Bounds on the magnetization curve of the spin-1 Heisenberg antiferromagnet on a modulated triangular lattice, J = (2/3, 1/3, 1, 1/4)

Spins 1 sit on an infinite triangular lattice with a periodic pattern of couplings. Its 2D cell has four sites (A1 to A4), and A1(1,0) is A1 shifted by (1,0) cells. Each cell's twelve bonds form four symmetry classes:
class 1, J₁ = 2/3: A1–A4, A2–A3 (making dimers)
class 2, J₂ = 1/3: A1–A1(1,0), A2–A2(1,0), A3–A3(1,0), A4–A4(1,0) (making chains)
class 3, J₃ = 1: A1–A2, A1–A2(1,0), A3–A4(0,1), A3–A4(−1,1) (making chains)
class 4, J₄ = 1/4: A1–A4(−1,0), A2–A3(−1,0) (making dimers)
H = Σ J Sᵢ·Sⱼ − h Σ Sᶻᵢ counts each bond once, with ħ = 1. Bound the ground-state energy per site e at every h ≥ 0, and the field h* at which all spins become polarized.

Decimal bounds and ranges are rounded outwards (lower ends down, upper ends up). Gaps come from the rounded bounds.

Let c₁, c₂, c₃, c₄ be the mean of ⟨S·S⟩ over each class, and m that of ⟨Sᶻ⟩. Then e = (1/3)c₁ + (1/3)c₂ + c₃ + (1/8)c₄ − hm. A piece with total spin T has Tᶻ ≤ T, so any rising line under its levels, plotted against T, is an operator inequality in Tᶻ. Averaged over the piece's symmetry copies, it holds for these means in any state. S₁, S₂, … are a piece's spins as listed, and a sum of spins shares its letter with its quantum number.

The bond A1–A4 has levels −2, −1, 1 at T = 0, 1, 2, so c₁ ≥ max[−2, 2m − 2, 4m − 3].
The bond A1–A1(1,0) likewise gives c₂ ≥ max[−2, 2m − 2, 4m − 3].
The bond A1–A2 likewise gives c₃ ≥ max[−2, 2m − 2, 4m − 3].
The bond A1–A4(−1,0) likewise gives c₄ ≥ max[−2, 2m − 2, 4m − 3].
(a) On the triangle {A1, A2, A2(1,0)}, T = S₁+S₂+S₃ gives S₁·S₂ + S₁·S₃ + S₂·S₃ = (1/2)T(T+1) − 3. Its lowest level for each T is −3, −2, 0, 3 at T = 0, 1, 2, 3, and Tᶻ averages to 3m. So
  c₂ + 2c₃ ≥ max[−3, 3m − 3, 6m − 4, 9m − 6].
(b) On the tailed triangle {A1, A4, A2, A2(1,0)}, K = S₃+S₄, L = S₂+K and T = S₁+L give 2S₁·L + S₃·S₄ = T(T+1) − L(L+1) + (1/2)K(K+1) − 4. Its lowest level for each T is −6, −7, −7, −1, 7 at T = 0, 1, 2, 3, 4, and Tᶻ averages to 4m. So
  2c₁ + c₂ + 4c₃ ≥ max[−7, 24m − 19, 32m − 25].
(c) On the square {A1, A3, A2, A2(1,0)} (opposite corners first), K = S₁+S₂, L = S₃+S₄ and T = K+L give K·L = (1/2)T(T+1) − (1/2)L(L+1) − (1/2)K(K+1). Its lowest level for each T is −6, −5, −3, 0, 4 at T = 0, 1, 2, 3, 4, and Tᶻ averages to 4m. So
  c₁ + 2c₃ + c₄ ≥ max[−6, 4m − 6, 8m − 7, 12m − 9, 16m − 12].

Minimizing e under these, with c₁ ≤ 1, c₂ ≤ 1, c₃ ≤ 1, c₄ ≤ 1 and |m| ≤ 1, gives a broken line:
h | optimal c₁, c₂, c₃, c₄ | optimal m | e ≥
0 to 3/4 | 0, 1, −2, −2 | 0 | −23/12
3/4 to 17/8 | −16/11, −3/11, −21/22, −16/11 | 3/11 | −113/66 − (3/11)h
17/8 to 3 | −4/3, 1/3, −7/6, −2/3 | 1/3 | −19/12 − (1/3)h
3 to 43/12 | −9/7, 5/7, −9/7, −2/7 | 5/14 | −127/84 − (5/14)h
43/12 to 14/3 | −1, 1, −1, 0 | 1/2 | −1 − (1/2)h
14/3 to 17/3 | −1/3, 2/3, −1/3, 0 | 2/3 | −2/9 − (2/3)h
17/3 to 37/6 | 0, 3/4, 0, 0 | 3/4 | 1/4 − (3/4)h
above 37/6 | 1, 1, 1, 1 | 1 | 43/24 − h
As e is concave in h, and its slope is at least −1, only the corners need proof, each by a positive combination of the inequalities. For example:
  h = 0: e = (1/8)c₄ + (1/6)(c₂ + 2c₃) + (1/6)(2c₁ + c₂ + 4c₃) ≥ −1/4 − 1/2 − 7/6 = −23/12
  h = 43/12: e = (5/24)(c₁ − 2m) + (1/12)(c₃ − 2m) + (1/3)(c₂ + 2c₃ − 6m) + (1/8)(c₁ + 2c₃ + c₄ − 8m) ≥ −5/12 − 1/6 − 4/3 − 7/8 = −67/24
  h = 37/6: e = (1/3)(c₁ − 4m) + (1/3)(c₃ − 4m) + (1/8)(c₄ − 4m) + (1/3)(c₂ + 2c₃ − 9m) ≥ −1 − 1 − 3/8 − 2 = −35/8

Trial states give upper bounds. In the cone state the spins have azimuth 0° at A1, 180° at A2, 0° at A3, 180° at A4 in every cell, and one polar angle θ. So e ≤ −(9/8) sin²θ + (43/24) cos²θ − h cos θ, which is least at cos θ = (6/35)h, up to 1.
State 1 has A1 and A3 down and the rest up: c₁ = −1, c₂ = 1, c₃ = −1, c₄ = −1 and m = 0, so e ≤ −9/8.
State 2 has all spins up: c₁ = 1, c₂ = 1, c₃ = 1, c₄ = 1 and m = 1, so e ≤ 43/24 − h.

The pieces are added one at a time below. Gaps are relative to 1.125, the size of the trial energy at h = 0. The last column is what the inequalities allow once e is at most the trial energy, before that is rounded.
h | e ≥ from bonds | with (a) | with (b) | with (c) | e ≤ | gap | m over its saturated value
0 | −3.584 | −2.584 | −1.917 | −1.917 | −1.125 (state 1) | 70% | ≤ 0.47
1 | −3.584 | −2.584 | −2.000 | −1.985 | −1.210 (cone) | 69% | ≤ 0.58
2 | −3.584 | −2.584 | −2.352 | −2.258 | −1.467 (cone) | 70% | ≤ 0.70
3 | −3.584 | −2.723 | −2.709 | −2.584 | −1.896 (cone) | 61% | ≤ 0.79
4 | −3.792 | −3.125 | −3.125 | −3.000 | −2.496 (cone) | 45% | 0.17 to 0.87
5 | −4.292 | −3.625 | −3.625 | −3.556 | −3.267 (cone) | 26% | 0.34 to 0.95
6 | −4.792 | −4.264 | −4.264 | −4.250 | −4.208 (state 2) | 3.7% | 0.65 to 1.00

Above h = 37/6 the lower bound equals the polarized state's energy, so h* ≤ 37/6. The cone is lower than that state up to h = 35/6. So 5.833 ≤ h* ≤ 6.167.